Magnetization steps of spins 1/2 on a closed ladder of 7 rungs with crossed diagonals

All 14 sites have spin s = 1/2. H = Σ J Sᵢ·Sⱼ over 35 bonds:
J = 2 on 1–8, 1–9, 1–14, 2–8, 2–9, 2–10, 3–9, 3–10, 3–11, 4–10, 4–11, 4–12, 5–11, 5–12, 5–13, 6–12, 6–13, 6–14, 7–8, 7–13, 7–14
J = 1 on 1–2, 1–7, 2–3, 3–4, 4–5, 5–6, 6–7, 8–9, 8–14, 9–10, 10–11, 11–12, 12–13, 13–14
Bound the lowest energy E(S) of each total spin. With M the total Sᶻ, which M are provably the ground state's in H − hM?

Bounds on E(S) are rounded outwards (lower ones down, upper ones up). Gaps, steps and percentages come from the printed numbers.

The polarized state has E(7) = 14×0.25 + 21×0.5 = 14. A magnon Σ uᵢS⁻ᵢ lowers this by ε if εuᵢ = Σⱼ J sⱼ(uᵢ − uⱼ). Here Σⱼ J sⱼ is 4 on every site, which leads to ε(ε − 6)(ε³ − (21/2)ε² + (63/2)ε − 189/8)²(ε³ − (29/2)ε² + (139/2)ε − 881/8)² = 0. The largest ε is 6. Magnons are bosons whose hard cores and SᶻSᶻ repulsion (J > 0) only raise the energy, so E(7 − k) ≥ 14 − 6k, and ε is the saturation field. A mode with this ε has u = 1 on {1…7} and −1 on {8…14}.

For S = 2, split H − 4M into solvable pieces and their symmetry images, whose minima add up to a lower bound. S(A) sums the spins on the sites A, and a ⊗ b → c gives the sizes of two spins and of their sum. M′ is a piece's own M:
  S₁·S₉ − M′ is least at 1/2 ⊗ 1/2 → 0: −0.75 − 1×0 = −0.75 [14 images]
  0.5 S(1,2,8,9)² − M′ is least at spin 0: 0.5×0 − 1×0 = 0 [7 images]
Bonds in several pieces get their full J: 2×1 = 2 on 1–8, 1–9 (and bonds equivalent by symmetry). The pieces' fields total 4×1 = 4 on every site. Subtract the squares' s(s+1) terms, 10.5. The sum is −14×0.75 − 10.5 = −21, so at M = S, E(S) ≥ −21 + 4S.

A moment bound minimizes ⟨H⟩ requiring only ⟨O†O⟩ ≥ 0 for spin polynomials O of a given degree (at degree 3, scalars and vectors on connected sites), and that S² acts as S(S+1) in the moments used. From degree 2 it also uses two facts about a sector's lowest state: ⟨[H, Sᵢ·Sⱼ×Sₖ]⟩ = 0, and ⟨[O, [H, O]]⟩ ≥ 0 for O = Σ c Sᵢ·Sⱼ. At S = 2 the sizes are 7 (<0.1 s), 145 (0.1 s) and 1029 (2 s) moments. Certified bounds on E(S), with the pieces retuned for each S:
S | multiplets | magnons ≥ | pieces ≥ | degree 1 ≥ | degree 2 ≥ | degree 3 ≥ | trial ≤
6 | 13 | 8.000 | 8.000 | −3.001 | 7.779 | 7.999 | 8.000
5 | 77 | 2.000 | 2.000 | −8.143 | 1.881 | 2.237 | 2.270
4 | 273 | −4.000 | −4.000 | −12.429 | −3.329 | −2.951 | −2.845
3 | 637 | −10.000 | −9.000 | −15.858 | −7.540 | −7.178 | −6.976
2 | 1001 | −16.000 | −13.000 | −18.429 | −10.695 | −10.422 | −10.206
1 | 1001 | −22.000 | −15.500 | −20.143 | −12.650 | −12.455 | −12.290
0 | 429 | −28.000 | −17.500 | −21.001 | −13.516 | −13.416 | −13.393

Relative to the spectrum's width, about 14 + 13.393 = 27.393, the worst gaps to the trial energies are 53% for magnons (at S = 0), 15% for pieces (at S = 0), 40% for degree 1 (at S = 6), 2.1% for degree 2 (at S = 3) and 0.79% for degree 3 (at S = 2).

M = S is lowest wherever its trial energy − hS is below the lower bound − hS′ of every other spin S′. That proves these steps below saturation:
  M = 0 between h = 0 and −12.455 + 13.393 = 0.938
  M = 1 between h = −12.29 + 13.416 = 1.126 and −10.422 + 12.29 = 1.868
  M = 2 between h = −10.206 + 12.455 = 2.249 and −7.178 + 10.206 = 3.028
  M = 3 between h = −6.976 + 10.422 = 3.446 and −2.951 + 6.976 = 4.025
  M = 4 between h = −2.845 + 7.178 = 4.333 and 2.237 + 2.845 = 5.082
  M = 5 between h = 2.27 + 2.951 = 5.221 and 8 − 2.27 = 5.73
  M = 6 between h = 8 − 2.237 = 5.763 and 14 − 8 = 6
The widest of these, at M = 0, spans 16% of the saturation field.